The 5dσ level of CH⁶⁺ at R = 1.2 bohr

An electron in ℝ³ has H = −½Δ − 6/r_A − 1/r_B in atomic units, with A and B fixed 1.2 apart. In ξ = (r_A+r_B)/1.2 and η = (r_B−r_A)/1.2, 5dσ has axial angular momentum m = 0, 2 nodes in ξ and 2 nodes in η. We enclose the 5dσ eigenvalue E.

Bounds are rounded outwards (lower ones down, upper ones up). Gaps and percentages come from the printed numbers, unless stated otherwise.

At R = 0 the level is the 5d state of charge 7, at −49/50. 3sσ, 4pσ and 5dσ never cross, so at large R they end at −2 (n = 3 on A), −9/8 (n = 4 on A) and −18/25 (n = 5 on A), 5dσ with parabolic numbers n₁ = 2, n₂ = 2.

With E = −(25/18)p², 2r_Ar_B(H−E) splits into
X = −∂(ξ²−1)∂ + p²(ξ²−1) − 8.4ξ on ξ > 1 and Y = −∂(1−η²)∂ + p²(1−η²) − 6η on |η| < 1.
Let α be X's third eigenvalue, and β Y's third. Both grow with p, and they cancel at the p of 5dσ. So any p and λ with α ≥ λ ≥ −β prove E ≥ −(25/18)p², and the reverse inequalities prove the reverse.

For a lower bound take p = 0.87 and λ = −7.2, and put ν = 8.4/2p = 140/29 and x = 1.74(ξ−1). Expand in Laguerre functions, f = e^(−x/2) Σ cₖLₖ(x). X is the diagonal 3.48(k+1/2) − ν(ν−1) − 8.4, plus D†D with D = x d/dx + x/2 − 111/29. D†D is a sum of squares that link neighbouring k. Dropping the squares that reach k ≥ 6 can only lower X + 7.2. It leaves a diagonal tail ≥ 2.94 and this form, exact in the proof and rounded here:
−17.94c₀² − 14.46c₁² − 10.98c₂² − 7.498c₃² − 4.018c₄² − 0.5380c₅² + (3.828c₀ + c₁)² + (2.828c₁ + 2c₂)² + (1.828c₂ + 3c₃)² + (0.8276c₃ + 4c₄)² + (−0.1724c₄ + 5c₅)².
Gaussian elimination, here and below on the exact form, gives the pivots −3.29 (c₀), −1.01 (c₁), 28.1 (c₂), 1.12 (c₃), 2.21 (c₄), 24.1 (c₅). Each negative one counts an eigenvalue under λ, and with 2 negative pivots, α ≥ −7.2.

On series Σ (2l+1)uₗPₗ(η) of Legendre polynomials, Y − 7.2 has the form Σ [(2l+1)(l²+l−13.2)uₗ² + 6(l+1)(uₗ−uₗ₊₁)² + 0.7569(l+1)(l+2)(uₗ−uₗ₊₂)²/(2l+3)]. Dropping the squares that reach l ≥ 6 leaves a tail ≥ 28.8 and this symmetric 6×6 band matrix:
l | diagonal | to l+1 | to l+2 | pivot
0 | −6.695 | −6 | −0.5046 | −6.70
1 | −14.69 | −12 | −0.9083 | −9.31
2 | −4.198 | −18 | −1.298 | 10.2
3 | 36.19 | −24 | −1.682 | 8.24
4 | 116.5 | −30 | – | 33.3
5 | 216.5 | – | – | 179
With 2 negative pivots, β ≥ 7.2 and E ≥ −(25/18)(0.87)² ≥ −1.052.

For an upper bound keep every square, but set the coefficients with k ≥ 6 or l ≥ 6 to zero, which can only raise α and β. At p = 0.865, λ = −7.26 and ν = 840/173, X + 7.26 gives
−18.13c₀² − 14.67c₁² − 11.21c₂² − 7.750c₃² − 4.290c₄² − 0.8303c₅² + (3.855c₀ + c₁)² + (2.855c₁ + 2c₂)² + (1.855c₂ + 3c₃)² + (0.8555c₃ + 4c₄)² + (−0.1445c₄ + 5c₅)² + (−1.145c₅)²,
with pivots −3.27 (c₀), −0.964 (c₁), 30.1 (c₂), 0.951 (c₃), −0.589 (c₄), 26.4 (c₅), so α < −7.26. Y − 7.26 gives Σ [(2l+1)(l²+l−13.26)uₗ² + 6(l+1)(uₗ−uₗ₊₁)² + 0.748225(l+1)(l+2)(uₗ−uₗ₊₂)²/(2l+3)]:
l | diagonal | to l+1 | to l+2 | pivot
0 | −6.761 | −6 | −0.4988 | −6.76
1 | −14.88 | −12 | −0.8979 | −9.56
2 | −4.519 | −18 | −1.283 | 9.49
3 | 35.74 | −24 | −1.663 | 5.69
4 | 118.0 | −30 | – | −3.61
5 | 254.2 | – | – | 647
With 3 negative pivots, β < 7.26 and E < −1.039.

Keeping N Laguerre and L Legendre terms, and tuning p, gives these bounds on E. The spreads are the distances between the two bounds on α, and on β, at the true p.
N | L | α spread | β spread | lower | upper | gap/(−E) | time
0 | 0 | – | – | −2.80 | none | – | 5 ms
4 | 4 | 4 | 0.9 | −1.25 | −0.99 | 25% | 7 ms
5 | 6 | 0.8 | 0.004 | −1.069 | −1.041 | 2.7% | 7 ms
6 | 6 | 3×10⁻⁵ | 0.004 | −1.04174 | −1.04136 | 0.036% | 8 ms
6 | 8 | 3×10⁻⁵ | 1×10⁻⁶ | −1.0413819 | −1.0413794 | 0.00024% | 7 ms
8 | 8 | 4×10⁻⁷ | 1×10⁻⁶ | −1.04138170 | −1.04138156 | 1.3×10⁻⁵% | 7 ms
10 | 10 | 1×10⁻⁸ | 5×10⁻¹¹ | −1.0413815905 | −1.0413815890 | 1.4×10⁻⁷% | 8 ms
The first row, with no squares, solves 10p + 4.2/p − 17.64/p² = 8.4. With long cuts but one whole group of squares omitted, the bound is −1.86 without 6(1−η) (79% too low), −1.75 without D†D (68% too low) and −1.076 without p²(1−η²) (3.3% too low).

Uncertified, the eigenfunctions of X and Y for 5dσ have ⟨ξ⟩ = 2.876, ⟨ξ²⟩ = 15.33, ⟨η⟩ = −0.285 and ⟨η²⟩ = 0.548. So ⟨1/r_A⟩ = (5/3)(2.876 − 0.285)/(15.33 − 0.548) = 0.292, ⟨1/r_B⟩ = (5/3)(2.876 + 0.285)/(15.33 − 0.548) = 0.356. Their unrounded values give ⟨−½Δ⟩ = 1.07 and, by the virial theorem, dE/dR = −0.022.

Changing the number of ξ nodes from 2, cuts that reach a gap of 0.01% before rounding give:
level | ξ, η nodes | p | N | L | E
3dσ | 0, 2 | 1.5 | 3 | 7 | [−3.0956, −3.0952]
4dσ | 1, 2 | 1.1 | 4 | 7 | [−1.6617, −1.6615]
5dσ | 2, 2 | 0.87 | 6 | 7 | [−1.0414, −1.0413]
6dσ | 3, 2 | 0.72 | 10 | 7 | [−0.71452, −0.71451]
7dσ | 4, 2 | 0.61 | 17 | 7 | [−0.52081, −0.52080]
Written as −49/(2(n−δ)²), their midpoints have the quantum defects δ ≈ 0.187, 0.160, 0.150, 0.144 and 0.141.